A sum of squares for a compass model in a field on an infinite two-leg ladder

Each site has a spin ½ with Pauli matrices X, Y, Z, and a string is a product of these. H is the sum of h over all shifts of the site numbers by multiples of 2. Enclose the ground-state energy per cell, e₀, for
  (a) h = −2Z₁Z₂ − 4X₁X₃ − 2X₂X₄ − Z₁ − Z₂
  (b) h = −2X₁X₂ − 2Z₁Z₃ − 2Z₂Z₄ − Y₁ − Y₂
  (c) h = −X₁X₂ − 4Z₁Z₃ − Z₂Z₄ − X₁ − X₂

Bounds are rounded outwards (lower ones down, upper ones up). Unless stated otherwise, percentages come from the rounded numbers as printed.

(a) Giving each term its own lowest eigenvalue, e₀ ≥ −10. The aim is to write the energy as a constant plus squares A†A, whose means cannot be negative. H is unchanged by shifts. Average the ground state over them, and write ≃ between operators that then have equal means. In A†A, two strings with real coefficients leave a cross term only if they commute, and a relative factor i reverses that. Take
  A₁ = 10 − 9X₂X₄ − 5Z₄ − iY₂X₄ + iX₄Y₆ − iX₂Z₃Y₄
    A₁†A₁ = 209 − 180X₂X₄ − 100Z₄ − 18Z₂ − 18Z₃Z₄ − 10Y₂Y₄ + 10Y₄Y₆ + 10X₂Z₃X₄ − 2Y₂Y₆ + 2Z₂Z₃Z₄ ≃ 209 − 180X₂X₄ − 118Z₂ − 18Z₁Z₂ + 10X₂Z₃X₄ − 2Y₂Y₆ + 2Z₂Z₃Z₄
  A₂ = 10 − 4Z₁Z₂ − Z₁ − 8X₁X₅
    A₂² = 181 − 80Z₁Z₂ − 20Z₁ − 160X₁X₅ + 8Z₂
  A₃ = 10 − 4X₁X₃ − 3Z₃Z₄ − 5X₃X₅ − 2Z₃ + iX₂Y₄
    A₃†A₃ = 155 − 80X₁X₃ − 60Z₃Z₄ − 100X₃X₅ − 40Z₃ + 40X₁X₅ + 12Z₄ − 6X₂Z₃X₄ ≃ 155 − 180X₁X₃ − 60Z₁Z₂ − 40Z₁ + 40X₁X₅ + 12Z₂ − 6X₂Z₃X₄
Let W = 2A₁†A₁ + A₂² + 4A₃†A₃, and compare it with the energy term by term:
operator | coefficient in W | in 180h
Z₁Z₂ | 2·(−18) − 80 + 4·(−60) = −356 | −360
X₁X₃ | 4·(−180) = −720 | −720
X₂X₄ | 2·(−180) = −360 | −360
Z₁ | −20 + 4·(−40) = −180 | −180
Z₂ | 2·(−118) + 8 + 4·12 = −180 | −180
X₂Z₃X₄ | 2·10 + 4·(−6) = −4 | 0
Y₂Y₆ | 2·(−2) = −4 | 0
Z₂Z₃Z₄ | 2·2 = 4 | 0
X₁X₅ | −160 + 4·40 = 0 | 0
1 | 2·209 + 181 + 4·155 = 1219 | 0
So 180h ≃ W − 1219 − 4Z₁Z₂ + 4X₂Z₃X₄ + 4Y₂Y₆ − 4Z₂Z₃Z₄. As ⟨W⟩ ≥ 0 and no string's mean exceeds 1 in size, e₀ ≥ (−1219 − 4 − 4 − 4 − 4)/180 = −247/36 ≥ −6.8612.

For an upper bound, take the state (unnormalized, with Z = 1 on ↑), repeated every two sites:
  7|↑↑⟩ + 4|↑↓⟩ + 5|↓↑⟩ + 4|↓↓⟩ on sites 1 and 2, with ⟨X₁⟩ = 51/53, ⟨Z₁⟩ = ⟨Z₁Z₂⟩ = 12/53, ⟨X₂⟩ = 48/53, ⟨Z₂⟩ = 21/53
A term's mean is the product of its parts' means in the blocks. This gives ⟨h⟩ = −2·(12/53) − 4·(51/53)·(51/53) − 2·(48/53)·(48/53) − 12/53 − 21/53 ≤ −6.4197.

Hence −6.8612 ≤ e₀ ≤ −6.4197, a gap of 6.9% of the trial energy's depth below the spectrum's mean (at 0). A ring of 12 sites gives −6.451 (uncertified). Of the unrounded lower bound's slack in that ring, in shares rounded to add up, the squares in turn hold 29%, 19%, 32%, and the leftover terms 20%.

(b) Term by term, e₀ ≥ −8. Average as before. Take
  A₁ = 3 − X₁X₂ − 2Z₂Z₄ − Y₂ − Z₂Z₆
    A₁² = 16 − 6X₁X₂ − 12Z₂Z₄ − 6Y₂ − 6Z₂Z₆ + 4Z₄Z₆ ≃ 16 − 6X₁X₂ − 8Z₂Z₄ − 6Y₂ − 6Z₂Z₆
  A₂ = 5 − 2X₁X₂ − 4Z₁Z₃ − 2Y₁
    A₂² = 49 − 20X₁X₂ − 40Z₁Z₃ − 20Y₁
  A₃ = 10 − 3Z₂Z₄ − 6X₃X₄ − 6Z₄Z₆ − 6Y₄ + 2iZ₂X₄ − 2iZ₂X₃Y₄ + 2Z₂Z₆
    A₃†A₃ = 229 − 132Z₂Z₄ − 108X₃X₄ − 132Z₄Z₆ − 108Y₄ + 76Z₂Z₆ ≃ 229 − 264Z₂Z₄ − 108X₁X₂ − 108Y₂ + 76Z₂Z₆
Let W = 12A₁² + 9A₂² + A₃†A₃:
operator | in W | in 180h
X₁X₂ | 12·(−6) + 9·(−20) − 108 = −360 | −360
Z₁Z₃ | 9·(−40) = −360 | −360
Z₂Z₄ | 12·(−8) − 264 = −360 | −360
Y₁ | 9·(−20) = −180 | −180
Y₂ | 12·(−6) − 108 = −180 | −180
Z₂Z₆ | 12·(−6) + 76 = 4 | 0
1 | 12·16 + 9·49 + 229 = 862 | 0
So 180h ≃ W − 862 − 4Z₂Z₆. Thus e₀ ≥ (−862 − 4)/180 = −433/90 ≥ −4.8112.

For an upper bound, take the state, repeated every two sites:
  −i|↑↑⟩ + 7|↑↓⟩ + |↓↑⟩ + i|↓↓⟩ on sites 1 and 2, with ⟨Y₁⟩ = ⟨Y₂⟩ = 4/13, ⟨Z₁⟩ = 12/13, ⟨Z₂⟩ = −12/13, ⟨X₁X₂⟩ = 3/13
This gives ⟨h⟩ = −2·(3/13) − 2·(12/13)·(12/13) − 2·(−12/13)·(−12/13) − 4/13 − 4/13 = −758/169 ≤ −4.4852.

Hence −4.8112 ≤ e₀ ≤ −4.4852, a gap of 7.3% of the trial energy's depth below the spectrum's mean (at 0). A ring of 12 sites gives −4.523. The squares hold 19%, 66%, 14%, and the leftover terms 1%.

(c) Term by term, e₀ ≥ −8. Average as before. Take
  A₁ = 9 − 2X₁X₂ − 8Z₁Z₃ − 2X₁
    A₁² = 153 − 36X₁X₂ − 144Z₁Z₃ − 36X₁ + 8X₂
  A₂ = 3 − Z₂Z₄ − 2X₂ − Z₂Z₆
    A₂² = 15 − 6Z₂Z₄ − 12X₂ − 6Z₂Z₆ + 2Z₄Z₆ ≃ 15 − 4Z₂Z₄ − 12X₂ − 6Z₂Z₆
  A₃ = 2Z₂ − 5Z₄ + 2Z₆ + 4iY₄
    A₃†A₃ = 49 − 20Z₂Z₄ + 8Z₂Z₆ − 20Z₄Z₆ − 40X₄ ≃ 49 − 40Z₂Z₄ + 8Z₂Z₆ − 40X₂
Let W = 5A₁² + 5A₂² + 4A₃†A₃:
operator | in W | in 180h
X₁X₂ | 5·(−36) = −180 | −180
Z₁Z₃ | 5·(−144) = −720 | −720
Z₂Z₄ | 5·(−4) + 4·(−40) = −180 | −180
X₁ | 5·(−36) = −180 | −180
X₂ | 5·8 + 5·(−12) + 4·(−40) = −180 | −180
Z₂Z₆ | 5·(−6) + 4·8 = 2 | 0
1 | 5·153 + 5·15 + 4·49 = 1036 | 0
So 180h ≃ W − 1036 − 2Z₂Z₆. Thus e₀ ≥ (−1036 − 2)/180 = −173/30 ≥ −5.7667.

For an upper bound, take these blocks side by side, repeated every two sites:
  |↑⟩ + 7|↓⟩ on site 1, with ⟨X₁⟩ = 7/25, ⟨Z₁⟩ = −24/25
  3|↑⟩ + |↓⟩ on site 2, with ⟨X₂⟩ = 3/5, ⟨Z₂⟩ = 4/5
This gives ⟨h⟩ = −(7/25)·(3/5) − 4·(−24/25)·(−24/25) − (4/5)·(4/5) − 7/25 − 3/5 = −5.3744.

Hence −5.7667 ≤ e₀ ≤ −5.3744, a gap of 7.3% of the trial energy's depth below the spectrum's mean (at 0). A ring of 12 sites gives −5.496. The squares hold 72%, 14%, 12%, and the leftover terms 2%.